Bounds on the strength of the ¹A₁ → ¹B₁ line of cis-diphosphene

cis-Diphosphene, HPPH, is a chain H–P–P–H with dihedral angle τ (0° is cis), with its middle bond along z, lying in the yz plane when planar. It has P–H = 1.43 Å, P–P = 2.05 Å, ∠HPP = 100° and τ = 0°. Ĥ is the Coulomb Hamiltonian of 10 electrons (22 more are frozen) in 9 orbitals: 5b₂² 6a₁² 6b₂² 7a₁² 2b₁² of Hartree–Fock (RHF) in cc-pVDZ, and the 4 virtual combinations closest to the STO-3G space. Its rounded integrals define a finite-basis problem, not the continuum one. Energies are in mEh, with totals counted from E(RHF) = −682.607 Eh. The Fock levels are 5b₂ −715 (70% on P), 6a₁ −546 (60% on P), 6b₂ −400 (72% on P), 7a₁ −394 (100% on P), 2b₁ −350 (100% on P), 2a₂ 104 (100% on P), 8a₁ 365 (52% on P), 7b₂ 373 (99% on P) and 8b₂ 484 (59% on P). Percentages are uncertified weights of orbitals on sets of like atoms and, below, of vectors in excitations i → a of the RHF determinant (only the largest are listed). The active orbitals are then relaxed to minimize the mean energy of the two states below (CASSCF), and keep their names.

ψ₀ is the lowest of 1402 ¹A₁ states and ψ₁ the lowest of 1274 ¹B₁ states (in C₂v), ω above it. Bound T = |⟨ψ₁|Σx|ψ₀⟩|, with the sum over electrons, in bohr, and this component's oscillator strength f = ⅔ωT² (ω in Eh), given sharp floors under the next level of each symmetry. The trial pairs φ₀, φ₁ start from the determinant with RHF's occupations and its best combination of single excitations (rank 0/1), and are improved by the Ritz method in their Krylov spaces. Bounds are rounded outwards. Widths are taken from the printed bounds; other table entries, intermediate steps and diagnostics use unrounded values.

As an exception, the bounds on f come from the printed ones on T and ω. The sines s₀ and s₁ and the margin e are rounded up, and the percentage after “at least” down.

ψ₁ is 83% 6b₂ → 2a₂ and 8.9% 7a₁ 2b₁ → 2a₂². The second levels, rounded down and proved by untimed Cholesky factorizations, are β = 216 for ¹A₁ (61% 7a₁² → 2a₂²) and 221 for ¹B₁ (74% 7a₁ 2b₁ → 2a₂²). Filling the highest eigenvalues of x in these orbitals, 1.26, 0.48, 0, 0 and 0, with 10 electrons gives ‖Σx‖ ≤ 3.5.

A trial state with mean energy E and spread σ is within an angle tan θ ≤ σ/(β − E) of its target; call the resulting sines s₀ and s₁. Let t = |⟨φ₁|Σx|φ₀⟩|, and let Δ_j = √(‖Σx φ_j‖² − t²) be the size of whatever else the operator makes of φ_j. Splitting each ψ along and across its φ, Cauchy–Schwarz puts T within e = s₁Δ₀ + s₀Δ₁ + s₀s₁‖Σx‖ of t cos θ₀ cos θ₁.

At Krylov 8, tan θ₀ ≤ 6.784/(216 + 78.44) and tan θ₁ ≤ 18.39/(221 − 79.41), so s₀ = 0.0231 and s₁ = 0.129. There t = 0.5864, Δ₀ = 1.42 (84% 5b₂ → 2a₂ and 7.6% 2b₁ → 8a₁) and Δ₁ = 1.33 (41% 5b₂ 6b₂ → 2a₂² and 29% 6b₂² → 2a₂²). So e = 0.129×1.42 + 0.0231×1.33 + 0.0231×0.129×3.5 ≈ 0.225, and T lies between 0.9914×0.5864 − e and 0.5864 + e, in [0.35, 0.82]. Temple's corrections σ²/(β − E) are 0.156 and 2.39, which put ω in [155.4, 158.1] about E₁ − E₀ = 157.85.
trial pair | dimensions | ms | t | Δ₀ | Δ₁ | s₀ | s₁ | T | ω | f
rank 0/1 | 1/3 | 0.3 | 0.6490 | 1.52 | 1.42 | 0.791 | 0.984 | [0, 6.0] | [−1304, 521] | ≤ 13
Krylov 2 | 2/2 | 5 | 0.6125 | 1.45 | 1.35 | 0.387 | 0.703 | [0, 3.2] | [46, 214] | [0, 1.5]
Krylov 4 | 4/4 | 9 | 0.5835 | 1.43 | 1.34 | 0.157 | 0.394 | [0, 1.6] | [136, 169] | [0, 0.29]
Krylov 6 | 6/6 | 12 | 0.5758 | 1.43 | 1.34 | 0.0764 | 0.250 | [0, 1.2] | [149, 161] | [0, 0.16]
Krylov 8 | 8/8 | 14 | 0.5864 | 1.42 | 1.33 | 0.0231 | 0.129 | [0.35, 0.82] | [155.4, 158.1] | [0.012, 0.071]
Krylov 12 | 12/12 | 20 | 0.6083 | 1.41 | 1.33 | 0.00250 | 0.0255 | [0.568, 0.648] | [157.309, 157.404] | [0.033, 0.045]
Krylov 16 | 16/16 | 26 | 0.6090 | 1.41 | 1.33 | 0.000314 | 0.00407 | [0.602, 0.616] | [157.385, 157.388] | [0.0380, 0.0399]
Krylov 24 | 24/24 | 38 | 0.6086 | 1.41 | 1.33 | 4.16×10⁻⁶ | 9.39×10⁻⁵ | [0.60844, 0.60873] | [157.387, 157.388] | [0.038843, 0.038881]

At Krylov 24, 96% of e comes from the upper state's angle alone; the upper state is 142 below its β, and the lower one 294. T's interval, of first order in the errors, is 0.048% of its middle wide, while ω's, of second order, is 0.00064%. This space has no diffuse or outer correlating orbitals, so the real line can lie far from the model's. The starting pair gives f = 0.0468, at least 20% too high.

Varying P–P, with new orbitals, Krylov 24 gives (omitting any geometry where the exact T or ω is too small, or ψ₁ is far from the starting φ₁):
P–P | upper state | s₀ | s₁ | T | ω
1.80 Å | 89% 6b₂ → 2a₂ | 1.72×10⁻⁶ | 3.63×10⁻⁵ | [0.59806, 0.59818] | [163.456, 163.457]
2.05 Å | 83% 6b₂ → 2a₂ | 4.16×10⁻⁶ | 9.39×10⁻⁵ | [0.60844, 0.60873] | [157.387, 157.388]
2.40 Å | 68% 6b₂ → 2a₂ and 20% 7a₁ 2b₁ → 2a₂² | 4.59×10⁻⁵ | 0.000936 | [0.6050, 0.6078] | [149.596, 149.597]
2.80 Å | 48% 7a₁ 2b₁ → 2a₂² and 34% 6b₂ → 2a₂ | 0.000469 | 0.0848 | [0.39, 0.64] | [140.13, 140.37]

The energy ω falls at each step from 1.80 Å to 2.80 Å.